Ground-state bootstrap of a Kerr oscillator with two-photon driving

A bosonic mode a has, with no cut-off on the number of quanta,
  H = a†²a² − 2a†a − 3(a†² + a²) + 0.25(a†³a + a†a³).
Bound its lowest eigenvalue E₀ on both sides.

Bounds, including derived ones, are rounded outwards (lower ones down, upper ones up). Widths and growth factors come from the printed numbers, and keep two significant digits.

Means are taken in a ground state, averaged over a → −a and complex conjugation, so they are real. The equation of motion is
  [a, H] = 0.75a†²a + 2a†a² + 0.25a³ − 6a† − 2a
For y(m, n) = ⟨a†ᵐaⁿ⟩, stationarity is the recursion
  0.25(m − 3n) y(m + 2, n) + 2(m − n) y(m + 1, n + 1) + 0.25(3m − n) y(m, n + 2) − 0.75n(n − 9) y(m + 1, n − 1) + (m − n)(m + n − 3) y(m, n) + 0.75m(m − 9) y(m − 1, n + 1) − 0.25n(n − 1)(n − 14) y(m, n − 2) + 0.25m(m − 1)(m − 14) y(m − 2, n) = 0
Some of its first cases, as ⟨[O, H]⟩ = 0, are
  O = a²: 0.5⟨a⁴⟩ + 4⟨a†a³⟩ + 1.5⟨a†²a²⟩ − 2⟨a²⟩ − 10.5⟨a†a⟩ − 6 = 0
  O = a†a³: 4⟨a†²a⁴⟩ + 2⟨a†³a³⟩ + 6⟨a⁴⟩ + 2⟨a†a³⟩ − 13.5⟨a†²a²⟩ − 16.5⟨a†a⟩ = 0
  O = a⁴: ⟨a⁶⟩ + 8⟨a†a⁵⟩ + 3⟨a†²a⁴⟩ + 4⟨a⁴⟩ − 15⟨a†a³⟩ − 30⟨a²⟩ = 0
  O = a†a⁵: 0.5⟨a†a⁷⟩ + 8⟨a†²a⁶⟩ + 3.5⟨a†³a⁵⟩ + 6⟨a⁶⟩ + 12⟨a†a⁵⟩ − 15⟨a†²a⁴⟩ − 45⟨a†a³⟩ = 0
No operator lowers the ground energy, so ⟨O†[H, O]⟩ ≥ 0:
  O = a: −⟨a†a³⟩ − 2⟨a†²a²⟩ + 6⟨a²⟩ + 2⟨a†a⟩ ≥ 0
  O = a†: ⟨a†a³⟩ + 2⟨a†²a²⟩ − 4.5⟨a²⟩ + 2⟨a†a⟩ − 2 ≥ 0
  O = a†a: −⟨a†a³⟩ + 12⟨a²⟩ ≥ 0
  O = a²: −2⟨a†²a⁴⟩ − 4⟨a†³a³⟩ + 10.5⟨a†a³⟩ + 2⟨a†²a²⟩ + 6⟨a²⟩ ≥ 0
  O = a†²: 2⟨a†²a⁴⟩ + 4⟨a†³a³⟩ − 0.5⟨a†a³⟩ + 22⟨a†²a²⟩ − 18⟨a²⟩ + 16⟨a†a⟩ − 4 ≥ 0

By themselves, squares O†O with O above degree 2 add nothing, since their leading terms can't cancel. They count in the rows that impose both ⟨O†O⟩ ≥ 0 and ⟨O†[H, O]⟩ ≥ 0. The table has the least and greatest ⟨H⟩ that the constraints allow, for all O up to a degree, from exactly checked semidefinite duals. The width between them is relative to 0.235, the best upper bound's gain over the best coherent state, whose energy is about −10.667.

constraints | free moments | lower | upper | width | seconds
squares only | 5 | −10.936 | none | — | 0.02
both, degree 2 | 6 | −10.936 | −4.609 | 27 | 0.04
both, degree 3 | 8 | −10.935 | −10.8981 | 0.16 | 0.07
both, degree 4 | 10 | −10.902495 | −10.9006 | 0.0081 | 0.09
both, degree 5 | 12 | −10.902433327 | −10.9008 | 0.0070 | 0.1
both, degree 6 | 14 | −10.902433326 | −10.902418 | 6.5×10⁻⁵ | 0.2
both, degree 7 | 16 | −10.902433326 | −10.902433325 | 4.3×10⁻⁹ | 0.4

A trial state with 70 oscillator states gives E₀ ≤ −10.902433325. With constraints left out at degree 4, each bound's distance from the opposite end of the best interval, [−10.902433326, −10.902433325], grows by the factor in brackets:

restriction | lower | upper
O above degree 2 only annihilates | −10.936 (×540) | −4.609 (×3400)
O above degree 2 has at most one creation operator | −10.915 (×200) | −10.8957 (×3.7)
⟨O†[H, O]⟩ ≥ 0 only to degree 3, stationarity kept | −10.90295 (×8.4) | −10.9006 (×1.0)
⟨O†O⟩ only to degree 3 | −10.9095 (×110) | −10.8993 (×1.7)

With ⟨H⟩ at most the trial state's energy, the constraints bound other means, beside uncertified values.

mean of | certified at degree 4 | an optimum with squares only
a†a | [2.81926, 2.81966] | 2.89
a†²a² | [7.2364, 7.2379] | 7.08
a†² + a² | [5.30216, 5.30264] | 5.26

The best coherent state, rounded to a = 1.6, gives E₀ ≤ −10.649. On the Fock states |1⟩, |3⟩, |5⟩, |7⟩, |9⟩,
  H = [−2, −2.75√6, 0, 0, 0; −2.75√6, 0, −4.5√5, 0, 0; 0, −4.5√5, 10, −1.75√42, 0; 0, 0, −1.75√42, 28, −7.5√2; 0, 0, 0, −7.5√2, 54],
and the vector (0.76, 1, 0.58, 0.18, 0.03) gives E₀ ≤ −10.90184. The ratio ⟨a†²a²⟩/⟨a†a⟩² is in [0.9101, 0.9107], so the number distribution is narrower than Poisson's.